Ground-state bootstrap of a Kerr oscillator with two- and three-photon driving

A bosonic mode a has, with no cut-off on the number of quanta,
  H = 0.25a†³a³ − 0.5a†²a² − 2a†a − 0.25(a†² + a²) + 0.5(a†³ + a³).
Bound its lowest eigenvalue E₀ on both sides.

Bounds, including derived ones, are rounded outwards (lower ones down, upper ones up). Widths and growth factors come from the printed numbers, and keep two significant digits.

Means are taken in a ground state, averaged over complex conjugation, so they are real. The equation of motion is
  [a, H] = 0.75a†²a³ − a†a² + 1.5a†² − 0.5a† − 2a
For y(m, n) = ⟨a†ᵐaⁿ⟩, stationarity is the recursion
  0.75(m − n) y(m + 2, n + 2) + 0.25(m − n)(3m + 3n − 7) y(m + 1, n + 1) − 1.5n y(m + 2, n − 1) + 1.5m y(m − 1, n + 2) + 0.5n y(m + 1, n − 1) + 0.25(m − n)(m² + mn + n² − 5m − 5n − 4) y(m, n) − 0.5m y(m − 1, n + 1) − 1.5n(n − 1) y(m + 1, n − 2) + 1.5m(m − 1) y(m − 2, n + 1) + 0.25n(n − 1) y(m, n − 2) − 0.25m(m − 1) y(m − 2, n) − 0.5n(n − 2)(n − 1) y(m, n − 3) + 0.5m(m − 2)(m − 1) y(m − 3, n) = 0
Some of its first cases, as ⟨[O, H]⟩ = 0, are
  O = a: 0.75⟨a†²a³⟩ − ⟨a†a²⟩ + 1.5⟨a²⟩ − 2.5⟨a⟩ = 0
  O = a²: 1.5⟨a†²a⁴⟩ − 0.5⟨a†a³⟩ + 3⟨a†a²⟩ − 5⟨a²⟩ − ⟨a†a⟩ + 3⟨a⟩ − 0.5 = 0
  O = a†a²: 0.75⟨a†³a⁴⟩ + 0.5⟨a†²a³⟩ − 1.5⟨a⁴⟩ + 3⟨a†a³⟩ + 0.5⟨a³⟩ − 4⟨a†a²⟩ + 3⟨a²⟩ − 0.5⟨a⟩ = 0
  O = a³: 2.25⟨a†²a⁵⟩ + 1.5⟨a†a⁴⟩ + 4.5⟨a†²a²⟩ − 7.5⟨a³⟩ − 1.5⟨a†a²⟩ + 9⟨a†a⟩ − 1.5⟨a⟩ + 3 = 0
No operator lowers the ground energy, so ⟨O†[H, O]⟩ ≥ 0:
  O = a: −0.75⟨a†³a³⟩ + ⟨a†²a²⟩ − 1.5⟨a³⟩ + 0.5⟨a²⟩ + 2⟨a†a⟩ ≥ 0
  O = a†: 0.75⟨a†³a³⟩ + 1.25⟨a†²a²⟩ + 1.5⟨a³⟩ − 0.5⟨a²⟩ − 4⟨a†a⟩ − 2 ≥ 0
  O = a†a: −4.5⟨a³⟩ + ⟨a²⟩ ≥ 0
  O = a²: −1.5⟨a†⁴a⁴⟩ + 0.5⟨a†³a³⟩ − 3⟨a†a⁴⟩ + ⟨a†a³⟩ + 5⟨a†²a²⟩ − 3⟨a³⟩ + 0.5⟨a²⟩ ≥ 0
  O = a†²: 1.5⟨a†⁴a⁴⟩ + 11.5⟨a†³a³⟩ + 3⟨a†a⁴⟩ − ⟨a†a³⟩ + 10⟨a†²a²⟩ + 9⟨a³⟩ − 2.5⟨a²⟩ − 23⟨a†a⟩ − 10 ≥ 0

For a short certificate, H equals −12.34 + v†Gv, where the positive pivots of G's Gaussian elimination show that it is a sum of squares:
  v = (a³, a†a², a², a†a, a†², a, a†, 1), G = [0.0362, 0, 0.00306, −0.06189, 0, −0.00411, 0.0197, 0.4679; 0, 0.2138, −0.05276, 0.0497, 0.06189, −0.6095, −0.08896, −0.0685; 0.00306, −0.05276, 0.05269, 0.09239, −0.0197, 0.1316, 0.08189, −0.4249; −0.06189, 0.0497, 0.09239, 0.4337, 0.00068, −0.19105, 0.1105, −2.198; 0, 0.06189, −0.0197, 0.00068, 0.01881, −0.17357, −0.03225, 0.0398; −0.00411, −0.6095, 0.1316, −0.19105, −0.17357, 1.75066, 0.2227, 0.39; 0.0197, −0.08896, 0.08189, 0.1105, −0.03225, 0.2227, 0.1364, −0.436; 0.4679, −0.0685, −0.4249, −2.198, 0.0398, 0.39, −0.436, 12.16598], pivots ≈ 0.036, 0.21, 0.039, 0.010, 2.1×10⁻⁴, 0.0015, 0.0012, 0.045
So E₀ ≥ −12.34.

By themselves, squares O†O with O above degree 3 add nothing, since their leading terms can't cancel. They count in the rows that impose both ⟨O†O⟩ ≥ 0 and ⟨O†[H, O]⟩ ≥ 0. The table has the least and greatest ⟨H⟩ that the constraints allow, for all O up to a degree, from exactly checked semidefinite duals. The width between them is relative to 1.23, the best upper bound's gain over the best coherent state, whose energy is about −10.723.

constraints | free moments | lower | upper | width | seconds
squares only | 15 | −12.011 | none | — | 0.02
both, degree 3 | 18 | −12.011 | −2.56 | 7.7 | 0.07
both, degree 4 | 23 | −11.970 | −5.28 | 5.4 | 0.1
both, degree 5 | 28 | −11.9482670 | −9.59 | 1.9 | 0.2
both, degree 6 | 33 | −11.94826067 | −9.98 | 1.6 | 0.6
both, degree 7 | 38 | −11.94826067 | −11.9466 | 0.0014 | 1
both, degree 8 | 43 | −11.94826067 | −11.94826066 | 8.1×10⁻⁹ | 3

A trial state with 70 oscillator states gives E₀ ≤ −11.94826066. With constraints left out at degree 7, each bound's distance from the opposite end of the best interval, [−11.94826067, −11.94826066], grows by the factor in brackets:

restriction | lower | upper
O above degree 3 only annihilates | −11.963 (×1.5×10⁶) | −4.83 (×4300)
O above degree 3 has at most one creation operator | −11.9507 (×2.4×10⁵) | −6.85 (×3100)
⟨O†[H, O]⟩ ≥ 0 only to degree 6, stationarity kept | −11.94826067 (×1.0) | −11.53 (×250)
⟨O†O⟩ only to degree 6 | −11.94826067 (×1.0) | −10.96 (×600)

With ⟨H⟩ at most the trial state's energy, the constraints bound other means, beside uncertified values.

mean of | certified at degree 7 | an optimum with squares only
a†a | [3.93141, 3.93143] | 3.95
a†²a² | [13.38669, 13.38670] | 13.42
a† + a | [−3.82371, −3.82370] | −3.67
a†² + a² | [6.71050, 6.71051] | 6.45

The best coherent state, rounded to a = −1.8, gives E₀ ≤ −10.677. The ratio ⟨a†²a²⟩/⟨a†a⟩² is in [0.8661, 0.8662], so the number distribution is narrower than Poisson's. The variance of a + a† is in [0.9525, 0.9527], below the vacuum's 1.